Is FCdBr linear or bent?

Let ρ be the departure of the F–Cd–Br angle of FCdBr from 180°, in radians, and model the bend as motion in a whole plane with radius ρ. In cm⁻¹,

H = −0.399∇² + V, V = 6476ρ² − 824ρ⁴ + 159ρ⁶.

V was fitted to MP2/def2-TZVPP energies along a relaxed scan to ρ = 0.8 (rms error 0.8 cm⁻¹), and K = 0.399 comes from the mass-weighted length of that path's inner part; the rounded numbers define H. Its levels E(n, ℓ) have n radial nodes and angular momentum ℓ. Bound γ = 1 − 4[E(0,1) − E(0,0)]/[E(1,0) − E(0,0)], which is −1 for a harmonic linear molecule and +1 for a rigidly bent one. All claims are about this model, not about experiment.

Bounds, including derived ones, are rounded outwards (lower ones down, upper ones up). Slacks come from the printed numbers.

V is lowest at 180°, with harmonic quantum 2√(0.399·6476) = 101.7. Put t = ρ². The uncertainty relation in sector ℓ is ⟨−∇²⟩⟨t⟩ ≥ (ℓ + 1)², so a line under V(t) gives a bound. V exceeds its tangent at t = b by (−824 + 318b + 159t)(t − b)², which is nonnegative only for b ≥ 2.59. For ℓ = 0, b = 2.5912 gives −0.01 + 2√(0.399·5408.4318), so E(0,0) ≥ 92.8. For ℓ = 1, b = 2.5912 gives −0.01 + 4√(0.399·5408.4318), so E(0,1) ≥ 185. For ℓ = 2, b = 2.5912 gives −0.01 + 6√(0.399·5408.4318), so E(0,2) ≥ 278.

From above, the radial function ρ^p exp(−kt) has ⟨tʲ⟩ = (p + 1)…(p + j)/(2k)ʲ and kinetic energy 2Kk(1 + ℓ²/p), or 2Kk at ℓ = 0. For ℓ = 0, p = 0 and k = 63.6 give kinetic energy 50.75280 and ⟨V⟩ = 50.91195 − 0.10186 + 0.00046, so E(0,0) ≤ 101.5634. For ℓ = 1, p = 1 and k = 63.5 give kinetic energy 101.34600 and ⟨V⟩ = 101.98425 − 0.30653 + 0.00186, so E(0,1) ≤ 203.0256. For ℓ = 2, p = 2 and k = 63.4 give kinetic energy 151.77960 and ⟨V⟩ = 153.21767 − 0.61499 + 0.00468, so E(0,2) ≤ 304.3870.

Barta's bound, the least local energy Hψ/ψ of a nodeless radial function, can follow the shape of V. The function exp(−48.327t)(1 + 0.278t)^(−55) has local energy

(101.533 + 59.6764t + 54.4515t² − 86.7255t³ + 24.722t⁴ + 12.2882t⁵)/(1 + 0.278t)²,

which dips to 101.5327 at t = 0 and 101.5726 at t = 1. The table gives its minimum, checked by Sturm's theorem, and each bound's slack, which is its distance to the opposite bound in the last row of the final table, relative to the zero-point energy 101.6.

ℓ | Barta's function | bound | slack | slack of the tangent | slack from above
0 | exp(−48.327t)(1 + 0.278t)^(−55) | 101.532 | 0.031% | 8.6% | 7.9×10⁻⁵%
1 | ρ exp(−47.646t)(1 + 0.266t)^(−60) | 203.0206 | 0.0048% | 18% | 9.8×10⁻⁵%
2 | ρ² exp(−47.616t)(1 + 0.266t)^(−60) | 304.3795 | 0.0071% | 26% | 0.00028%

E(1,0) has a node, so Barta's bound does not reach it. Write V = −18.928 + 5415.72ρ² + (2.8 + 159ρ²)(ρ² − 2.6)², and replace the square of R = ρ² − 2.6 by RPR ≤ R², where P projects on N states of the oscillator in front (and likewise for ρR, with ρ times those states), as Bazley and Fox do. That lowers every level and leaves a finite matrix. With Ritz values from above, in N + 2 states:

N | E(0,0) | E(0,1) | E(0,2) | E(1,0) | γ | time
1 | [101.468, 101.564] | [202.78, 203.03] | [303.94, 304.39] | [269, 305] | [−1.43, −0.98] | 10 ms
2 | [101.56303, 101.56333] | [203.0244, 203.0256] | [304.3844, 304.3868] | [303.83, 304.29] | [−1.0066, −1.0019] | 10 ms
3 | [101.56332, 101.56333] | [203.02550, 203.02551] | [304.38670, 304.38673] | [304.2830, 304.2860] | [−1.00202, −1.00198] | 10 ms
4 | [101.56332, 101.56333] | [203.02550, 203.02551] | [304.38672, 304.38673] | [304.28588, 304.28591] | [−1.00200, −1.00199] | 10 ms

So in this model FCdBr is close to the linear limit. E(1,0) − E(0,2), which is zero for an oscillator, lies in [−0.10085, −0.10081].

Gaps and ratios use the printed bounds unless stated. Intermediate decimals and uncertified values are each rounded from full precision. The verdict uses the row N = 4.